Three strictly correlated electrons in a nanocrystal of 15 cubes

In continuous space, the density ρ is constant on unit cubes, listed with their lowest corners: A (0,2,0) 0.2, B (1,0,1) 0.2, C (2,0,1) 0.2, D (0,1,1) 0.3, E (1,1,1) 0.1, F (2,1,1) 0.2, G (0,2,1) 0.1, H (1,2,1) 0.3, J (1,0,2) 0.1, K (2,0,2) 0.3, L (0,1,2) 0.3, M (1,1,2) 0.2, P (2,1,2) 0.2, Q (1,2,2) 0.1, R (1,3,2) 0.2. Pairs at distance d repel with w = 1/d. V is the least mean repulsion of any plan, a joint distribution of the 3 positions with density ρ.

Bounds on V are rounded outwards (lower ones down, upper ones up). Gaps come from the printed numbers.

With ∫rρ = (4.5, 4.8, 5.7) and ∫r²ρ = 31.20, the mean d² of a pair is at most (31.20 − 75.78/3) = 5.94, which would need a fixed centre of mass. As w is falling and convex in d², V ≥ 1.230.

A plan on cell centres becomes a continuous one, with the same distances, when all particles slide together across their cells. This one gives V ≤ 1.451:
probability | cells | d² | repulsion, rounded
0.1 | ABM | 6, 6, 2 | 0.408 + 0.408 + 0.707 = 1.523
0.1 | AFM | 6, 6, 2 | 0.408 + 0.408 + 0.707 = 1.523
0.1 | BGP | 5, 3, 6 | 0.447 + 0.577 + 0.408 = 1.432
0.2 | CHL | 5, 6, 3 | 0.447 + 0.408 + 0.577 = 1.432
0.1 | DFJ | 4, 3, 3 | 0.500 + 0.577 + 0.577 = 1.654
0.1 | DKQ | 6, 3, 5 | 0.408 + 0.577 + 0.447 = 1.432
0.1 | DPR | 5, 6, 5 | 0.447 + 0.408 + 0.447 = 1.302
0.1 | EKR | 3, 5, 10 | 0.577 + 0.447 + 0.316 = 1.340
0.1 | HKL | 6, 3, 5 | 0.408 + 0.577 + 0.447 = 1.432

For a lower bound, take any plan and round each coordinate up or down at random, independently and without bias, to a mesh of spacing h. That adds a variance of h²/6 on average, so if w″ ≤ κ the repulsion rises by at most κh²/6 for each pair and axis, or 3κh²/2 in all. Lowering 1/d to (3c² − d²)/(2c³) for d < c makes κ = 2/c³. Whatever the plan, each cell's weight goes equally to its corners, giving node occupations m. So for any potential u on the nodes, the rounded plan costs at least the mesh bound, Σmu + min(repulsion − Σu), minimized over all their configurations. For h = 1 and c = 2.6, with an optimal u rounded:
y = 2, z = 0, x = 0, 1: m = 0.025, 0.025; u = 0.058, 0.153
y = 3, z = 0, x = 0, 1: m = 0.025, 0.025; u = 0, 0.071
y = 0, z = 1, x = 1, 2, 3: m = 0.025, 0.05, 0.025; u = 0.193, 0.192, 0.075
y = 1, z = 1, x = 0, 1, 2, 3: m = 0.0375, 0.075, 0.0875, 0.05; u = 0.197, 0.335, 0.341, 0.198
y = 2, z = 1, x = 0, 1, 2, 3: m = 0.075, 0.125, 0.075, 0.025; u = 0.205, 0.354, 0.348, 0.206
y = 3, z = 1, x = 0, 1, 2: m = 0.0375, 0.075, 0.0375; u = 0.091, 0.21, 0.206
y = 0, z = 2, x = 1, 2, 3: m = 0.0375, 0.1, 0.0625; u = 0.249, 0.252, 0.115
y = 1, z = 2, x = 0, 1, 2, 3: m = 0.075, 0.15, 0.1875, 0.1125; u = 0.258, 0.412, 0.407, 0.259
y = 2, z = 2, x = 0, 1, 2, 3: m = 0.0875, 0.175, 0.1375, 0.05; u = 0.265, 0.416, 0.425, 0.267
y = 3, z = 2, x = 0, 1, 2: m = 0.0125, 0.0875, 0.075; u = 0.132, 0.267, 0.267
y = 4, z = 2, x = 1, 2: m = 0.025, 0.025; u = 0.041, 0.041
y = 0, z = 3, x = 1, 2, 3: m = 0.0125, 0.05, 0.0375; u = 0.163, 0.171, 0.064
y = 1, z = 3, x = 0, 1, 2, 3: m = 0.0375, 0.075, 0.1, 0.0625; u = 0.176, 0.315, 0.32, 0.181
y = 2, z = 3, x = 0, 1, 2, 3: m = 0.0375, 0.075, 0.0625, 0.025; u = 0.184, 0.323, 0.326, 0.176
y = 3, z = 3, x = 1, 2: m = 0.0375, 0.0375; u = 0.189, 0.186
y = 4, z = 3, x = 1, 2: m = 0.025, 0.025; u = 0.009, 0.008
Rounded down, Σmu is 0.8134 and the minimum is 0.3364, with particles at (1, 2, 1), (1, 2, 2) and (3, 0, 3).

Finer meshes, with upper bounds from sliding plans across cells of side h (the best of which stands for V in gap/V), give
h | nodes | c | mesh bound | 3κh²/2, rounded up | V ≥ | V ≤ | gap/V | time
1 | 49 | 2.6 | 1.149 | 0.171 | 0.978 | 1.451 | 35% | 0.03 s
1/2 | 233 | 2.2 | 1.261 | 0.071 | 1.190 | 1.348 | 12% | 1 s
None of these lower bounds beats the first one, from the moments.

Averages over the finest plan (uncertified):
one electron in | the others' centre | nearest neighbour
A, around (0.5, 2.5, 0.5) | (1.7, 1.3, 2.1) | 2.4
B, around (1.5, 0.5, 1.5) | (1.4, 2.1, 2.0) | 1.9
C, around (2.5, 0.5, 1.5) | (1.1, 2.1, 1.9) | 2.1
D, around (0.5, 1.5, 1.5) | (2.0, 1.7, 2.2) | 2.0
E, around (1.5, 1.5, 1.5) | (1.6, 1.8, 2.5) | 1.9
F, around (2.5, 1.5, 1.5) | (1.0, 1.7, 2.0) | 1.9
G, around (0.5, 2.5, 1.5) | (1.9, 1.1, 2.0) | 2.2
H, around (1.5, 2.5, 1.5) | (1.6, 0.9, 2.2) | 2.0
J, around (1.5, 0.5, 2.5) | (1.4, 2.0, 1.6) | 1.9
K, around (2.5, 0.5, 2.5) | (1.1, 2.0, 1.9) | 2.2
L, around (0.5, 1.5, 2.5) | (2.0, 1.6, 1.7) | 2.0
M, around (1.5, 1.5, 2.5) | (1.4, 1.7, 1.2) | 1.9
P, around (2.5, 1.5, 2.5) | (1.0, 1.6, 1.6) | 1.9
Q, around (1.5, 2.5, 2.5) | (1.4, 1.2, 1.5) | 2.0
R, around (1.5, 3.5, 2.5) | (1.5, 1.2, 1.8) | 2.4